Weighted clusters for the spin-1/2 Heisenberg model in a field on a partly triangle-decorated martini lattice, J = (1, 1, 1), h = 0.8

Spins 1/2 sit on the infinite martini lattice with an extra site joined to both ends of each bond of one kind. Its 2D cell has seven sites (A1 to A3, B, C1 to C3), and B(0,−1) is B shifted by (0,−1) cells. Each cell's twelve bonds form three symmetry classes:
class 1, J₁ = 1: A1–A2, A1–A3, A2–A3 (original bonds, making triangles)
class 2, J₂ = 1: A1–C1, A1–C2, A2–C1, A2–C3, A3–C2, A3–C3 (making hexagons)
class 3, J₃ = 1: A1–B(0,−1), A2–B, A3–B(−1,0) (original bonds, making three-arm stars)
H = Σ J Sᵢ·Sⱼ − h Σ Sᶻᵢ counts each bond once, with h = 0.8 and ħ = 1. Bound the ground-state energy per site, e.

Bounds are rounded outwards (lower ones down, upper ones up), and the levels in the term-by-term sum down. Unless stated otherwise, gaps and percentages come from the printed numbers.

Let c₁, c₂, c₃ be the means of ⟨S·S⟩ over each class and m(A), m(B), m(C) those of ⟨Sᶻ⟩ over each letter's sites. Then e = (3/7)c₁ + (6/7)c₂ + (3/7)c₃ − (12/35)m(A) − (4/35)m(B) − (12/35)m(C). Let each bond take the field 0.16 |J| from an A site, (4/15)|J| from a B site and 0.4 |J| from a C site. One bond splits by its total Sᶻ, with levels −0.75, 0.25, 0.09, 0.41 in class 1; −0.25 ± √0.2644, −0.03, 0.53 in class 2; −0.25 ± √(0.5² + (4/75)²), 11/300, 139/300 in class 3. Term by term, e ≥ −(3/7) × 0.75 − (6/7) × 0.7642 − (3/7) × 0.7529 > −1.2992.

Any state bounds e from above. These repeat a unit along the given cell vectors, perhaps with commuting or disjoint gates on top, so that interval arithmetic can evaluate them on the infinite lattice.
optimized unit | repeated by | e ≤
21 unentangled spins | (1,1) (1,−2) | −0.3826
21 spins with 36 commuting gates exp(−iθSᶻSᶻ), one a bond, in local axes | (1,1) (1,−2) | −0.4949
one 15-site and one 6-site cluster | (1,1) (1,−2) | −0.4971
one 15-site and one 6-site cluster joined by three 4-site gates | (1,1) (1,−2) | −0.5176

For Anderson's cluster bound, spread one cell's total couplings, 3 for c₁, 6 for c₂, 3 for c₃, −2.4 for m(A), −0.8 for m(B) and −2.4 for m(C), over the matching terms in a cluster, to make an operator W. Averaged over its symmetry copies, ⟨W⟩ = 7e in the ground state, so e ≥ λ/7 for its lowest eigenvalue λ. The weights can be tuned, and other terms added with weights that cancel over equivalent places, since neither changes that average. These are six of 50 clusters tried with tuned weights, each the best trade-off of bound and simplicity in its size range, except V, picked as a weaker contrast:
I, a class-2 bond with three of its four neighbours and one further site: A1, C1, A2, A3, B(0,−1), A2(0,−1)
II, A1 with its five neighbours and two further sites: A1, B(0,−1), A2, A3, C1, C2, A2(0,−1), A3(1,−1)
III, a class-2 bond with its four neighbours and four further sites: A1, C1, A2, A3, C2, B(0,−1), C3, B, A3(1,−1), A2(0,−1)
IV, C1 with its two neighbours and nine further sites: C1, A1, A2, A3, C2, C3, B, B(0,−1), A3(1,0), A3(1,−1), A1(0,1), A2(0,−1)
V, a 9-site ring with three of its 15 neighbours: A1, A3, B(−1,0), A2(−1,0), A1(−1,0), B(−1,−1), A3(0,−1), A2(0,−1), B(0,−1), C2, C1(−1,0), C3(0,−1)
VI, C1 with its two neighbours and eleven further sites: C1, A1, A2, A3, C2, C3, B, B(0,−1), A3(1,0), A3(1,−1), A1(0,1), A2(0,−1), C2(0,1), C3(0,−1)

The table has certified lower bounds on e, with the number of free weights in brackets. The gap is from a row's best bound to the best trial state's energy, relative to that energy's magnitude, 0.5176.
cluster | sites | bonds by class | equal weights | tuned weights | added pair terms | added three-site terms | gap | seconds
I | 6 | 3+2+2 | −0.7593 | −0.6009 (7) | −0.5981 (17) | −0.5879 (30) | 14% | 0.3
II | 8 | 3+4+3 | −0.6463 | −0.5527 (5) | −0.5483 (13) | −0.5468 (24) | 5.6% | 0.9
III | 10 | 3+6+4 | −0.6121 | −0.5436 (17) | −0.5383 (73) | not run | 4.0% | 2
IV | 12 | 3+6+6 | −0.6026 | −0.5402 (9) | −0.5361 (41) | not run | 3.6% | 4
V | 12 | 3+6+6 | −0.5980 | none free | none free | none free | 16% | 0.6
VI | 14 | 3+8+6 | −0.6066 | −0.5401 (11) | −0.5358 (51) | not run | 3.5% | 33
On VI, tuned weights close 75% of the gap from −0.6066 and added pair terms 4.8%. The 10 sites of III beat the 12 of V by 0.0597.

Number the sites of IV from 1 to 12. Each row's terms share its weight evenly.
for | terms | equal weight | mean in a ground state of that W | tuned weight
c₁ | 2–3 | 1 | −0.574 | 1.25
c₁ | 2–4, 3–4 | 2 | −0.031 | 1.75
c₂ | 1–2, 1–3 | 2 | −0.030 | 2.38
c₂ | 2–5, 3–6 | 2 | −0.145 | 2.05
c₂ | 4–5, 4–6 | 2 | −0.449 | 1.57
c₃ | 2–8, 3–7 | 1 | −0.202 | 1.68
c₃ | 7–9, 8–10 | 1 | −0.457 | 0.66
c₃ | 7–11, 8–12 | 1 | −0.457 | 0.66
m(A) | 2, 3 | −24/35 | −0.003 | −1.58
m(A) | 4 | −12/35 | −0.260 | −0.48
m(A) | 9, 10 | −24/35 | 0.323 | −0.17
m(A) | 11, 12 | −24/35 | 0.323 | −0.17
m(B) | 7, 8 | −0.8 | −0.109 | −0.8
m(C) | 1 | −0.8 | 0.487 | −0.86
m(C) | 5, 6 | −1.6 | 0.353 | −1.54
Equal weights let c₂ be −0.449 on 4–5 but −0.030 on the equivalent 1–2. Tuning gives these two terms the weights 0.79 and 1.2, and both means become −0.207 in a mixture of the tuned W's lowest states. For total Sᶻ = −1, 0, 1, 2, 3, W's lowest levels are −3.5653, −3.7808, −3.7814, −3.7805, −3.6880, and no other sector goes below the least of them. With these rounded weights, interval Cholesky factorization proves W ≥ −3.7814, so e ≥ −0.5402.

That optimum still tells apart operators that the lattice makes equivalent. Added terms equalize the sets (a) and (b) in turn, each the best of up to four tried, using four of the 32 further free weights.
set | added terms | mean just before its turn | weight
(a) | SˣSˣ + SʸSʸ on 2–10, 3–9 | 0.092 | −0.15
(a) | SˣSˣ + SʸSʸ on 2–12, 3–11 | 0.092 | −0.16
(a) | SˣSˣ + SʸSʸ on 9–11, 10–12 | 0.144 | 0.31
(b) | Sᶻ₂Sᶻ₁₀, Sᶻ₃Sᶻ₉ | 0.077 | −0.19
(b) | Sᶻ₂Sᶻ₁₂, Sᶻ₃Sᶻ₁₁ | 0.077 | −0.19
(b) | Sᶻ₉Sᶻ₁₁, Sᶻ₁₀Sᶻ₁₂ | 0.141 | 0.38
The 15 earlier weights are now 1.24, 1.76, 2.34, 2.07, 1.59, 1.6, 0.7, 0.7, −1.57, −0.49, −0.17, −0.17, −0.8, −0.83, −1.57. With this rounding, W ≥ −3.7574, so e ≥ −0.5368, a gain of 0.0034. With unrounded weights, the two steps bring 47% and 53% of the gain. The table's −0.5361 comes from a separate certificate, with all 41 free weights tuned to seven decimals.

The best lower bound is the table's entry for VI with added pair terms, whose certificate isn't printed. So −0.5358 ≤ e ≤ −0.5176, which is 0.1350 to 0.1532 below the unentangled state's −0.3826. Diagonalizing 14 sites with periods (1,0) (1,−2) gives an uncertified −0.5228.
uncertified mean | optimum of cluster VI | best trial state | difference × coefficient in e
c₁ | −0.1797 | −0.1434 | 0.0156
c₂ | −0.2069 | −0.2174 | −0.0090
c₃ | −0.3515 | −0.3184 | 0.0142
m(A) | −0.0741 | −0.0682 | −0.0020
m(B) | 0.1934 | 0.2047 | −0.0013
m(C) | 0.3910 | 0.3889 | 0.0007
The last column adds up to 0.0182, which is cluster VI's gap.

Retuning cluster IV, without added terms, at other values of h gives these bounds, beside some of its uncertified means:
h | e ≥ | m(A) | m(B) | m(C)
0.2 | −0.4645 | −0.11 | 0.14 | 0.22
0.4 | −0.4818 | −0.11 | 0.16 | 0.32
0.6 | −0.5088 | −0.08 | 0.17 | 0.38
1 | −0.5739 | −0.06 | 0.20 | 0.40
1.2 | −0.6099 | −0.05 | 0.23 | 0.41
1.6 | −0.6896 | 0.002 | 0.26 | 0.43
Used as a trial state at another h, the original ground state has energy e + (−(3/7)m(A) − (1/7)m(B) − (3/7)m(C))(h − 0.8), which can't be below that row's bound. Since e ≤ −0.5176, h = 1.6 gives (3/7)m(A) + (1/7)m(B) + (3/7)m(C) ≤ (−0.6896 + 0.5176)/(−0.8) ≤ 0.215 and h = 0.4 gives (3/7)m(A) + (1/7)m(B) + (3/7)m(C) ≥ (−0.4818 + 0.5176)/0.4 ≥ 0.089.